Moment bounds for a triangle of two-orbital ions with five electrons

The cluster has six orbitals and five electrons, with model parameters in eV:
- ions A, B and C: orbitals a and b at ε = 0, with b raised by 0.5; U = 1.5, J = 0.3
Each atom has Σ εᵢnᵢ + U Σ nᵢ↑nᵢ↓, plus Kanamori's (U − 5J/2)nᵢnⱼ − 2J Sᵢ·Sⱼ + J(c†ᵢ↑c†ᵢ↓cⱼ↓cⱼ↑ + h.c.) for each pair of its orbitals. The hopping −t Σσ (c†ᵢσ cⱼσ + h.c.) has t = 1 for A(a)–B(a), B(a)–C(a) and A(a)–C(a).

E(S) is this finite model's lowest energy with total spin S, measured from 2.2 eV, the rounded minimum without hopping. Do high-degree operators on single atoms or bilinears between atoms give the better lower bound?

Bounds are rounded outwards (lower ones down, upper ones up, after a tiny safety margin that can shift even round values). Gaps and percentages come from the printed numbers, and those marked ≤ are rounded up.

Writing n(s) for n electrons with spin s, the interacting atoms have these lowest energies at and near their fillings:
- A, B and C: 0(0) at 0; 1(1/2) at 0; 2(0) at 1.417; 2(1) at 1.1; 3(1/2) at 3.5

Without hopping, a lowest state has 1(1/2) on A, 2(1) on B and 2(1) on C, at 1.1 + 1.1. With it, numerical eigenvectors give E(1/2) ≤ −2.82120, E(3/2) ≤ −2.80245 and E(5/2) ≤ −0.49999. For certified lower bounds we minimize ⟨H⟩ over symmetric moments that make ⟨X†Y⟩ positive semidefinite for X and Y in one list for the whole cluster, in a state annihilated by Σnᵢ − 5, by the total Sᶻ − S and S⁺, and by operators that lead to an impossible sector. The list always has 1, c, c† and the bilinears within each atom.

One route adds the bilinears between atoms, which gives the D, Q and G conditions. The other makes each interacting atom's density matrix positive, and adds the spin-½ parts of its cubic operators c†cc and quintic ones c†c†ccc, with adjoints, in which just one orbital, a hopping one, appears an odd number of times. For example, with A's orbitals numbered in order, the commutator of c₁↑ with that atom's energy is 1.5n₁↓c₁↑ + 0.6n₂↑c₁↑ + 0.9n₂↓c₁↑ − 0.3S⁻₂c₁↓ + 0.3c†₁↓c₂↓c₂↑. Spin dressing adds Sᶻc↑ + S⁻c↓, with an ion's spin and another atom's hopping electron.

constraints | moments for each S | seconds | E(1/2) ≥ | E(3/2) ≥ | E(5/2) ≥ | gap/|E(1/2)|
atomic density matrices | 35, 35, 35 | 0.1 | −3.501 | −3.230 | −0.50001 | 24%
those + cubic | 63, 63, 63 | 0.2 | −2.8387 | −2.8095 | −0.50001 | 0.62%
those + cubic + quintic | 123, 123, 123 | 0.4 | −2.8349 | −2.8083 | −0.50001 | 0.49%
DQG | 52, 52, 52 | 0.2 | −2.8744 | −2.80246 | −0.50001 | 1.9%
DQG + atomic density matrices | 57, 57, 57 | 0.2 | −2.8744 | −2.80246 | −0.50001 | 1.9%
both routes | 137, 137, 137 | 0.6 | −2.8253 | −2.80246 | −0.50001 | 0.15%
both + spin dressing | 177, 177, 177 | 0.6 | −2.82218 | −2.80246 | −0.50001 | 0.035%

For the doublet, which hopping takes down to −2.82 eV, DQG leaves 3.9 times the gap that the atomic route does. The trial states put the quartet 18.75 meV above the doublet, and the table proves at least 18.74 meV. These are some uncertified optimal moments for S = 1/2, each rounded on its own, where a hop is Σσ (c†c + h.c.).

mean of | first row | with cubic | DQG | last row | trial state, symmetrized
electrons in A(a) | 0.667 | 0.692 | 0.675 | 0.667 | 0.667
electrons in A(b) | 1.000 | 0.975 | 0.991 | 1.000 | 1.000
spin squared on A | 1.583 | 1.240 | 1.281 | 1.229 | 1.227
hop A(a)–B(a) | 1.333 | 1.285 | 1.275 | 1.294 | 1.294
spin product of A and B | −0.667 | −0.495 | −0.516 | −0.490 | −0.489

Scaling every hopping changes the comparison as follows, leaving out S = 5/2 (within 1 meV throughout).

S | factor | E(S) ≤ | with cubic | gap | DQG | gap
1/2 | 0.25 | −0.2346 | −0.375 | 60% | −0.364 | 55%
1/2 | 0.5 | −0.9294 | −1.0275 | 11% | −1.045 | 12%
1/2 | 2 | −6.7614 | −6.7688 | 0.11% | −6.7863 | 0.37%
1/2 | 4 | −14.7308 | −14.7347 | 0.026% | −14.7428 | 0.081%
3/2 | 0.25 | −0.2021 | −0.2860 | 42% | −0.2706 | 34%
3/2 | 0.5 | −0.8999 | −0.9298 | 3.3% | −0.9135 | 1.5%
3/2 | 2 | −6.75152 | −6.7539 | 0.035% | −6.75153 | ≤0.01%
3/2 | 4 | −14.72580 | −14.7269 | ≤0.01% | −14.72581 | ≤0.01%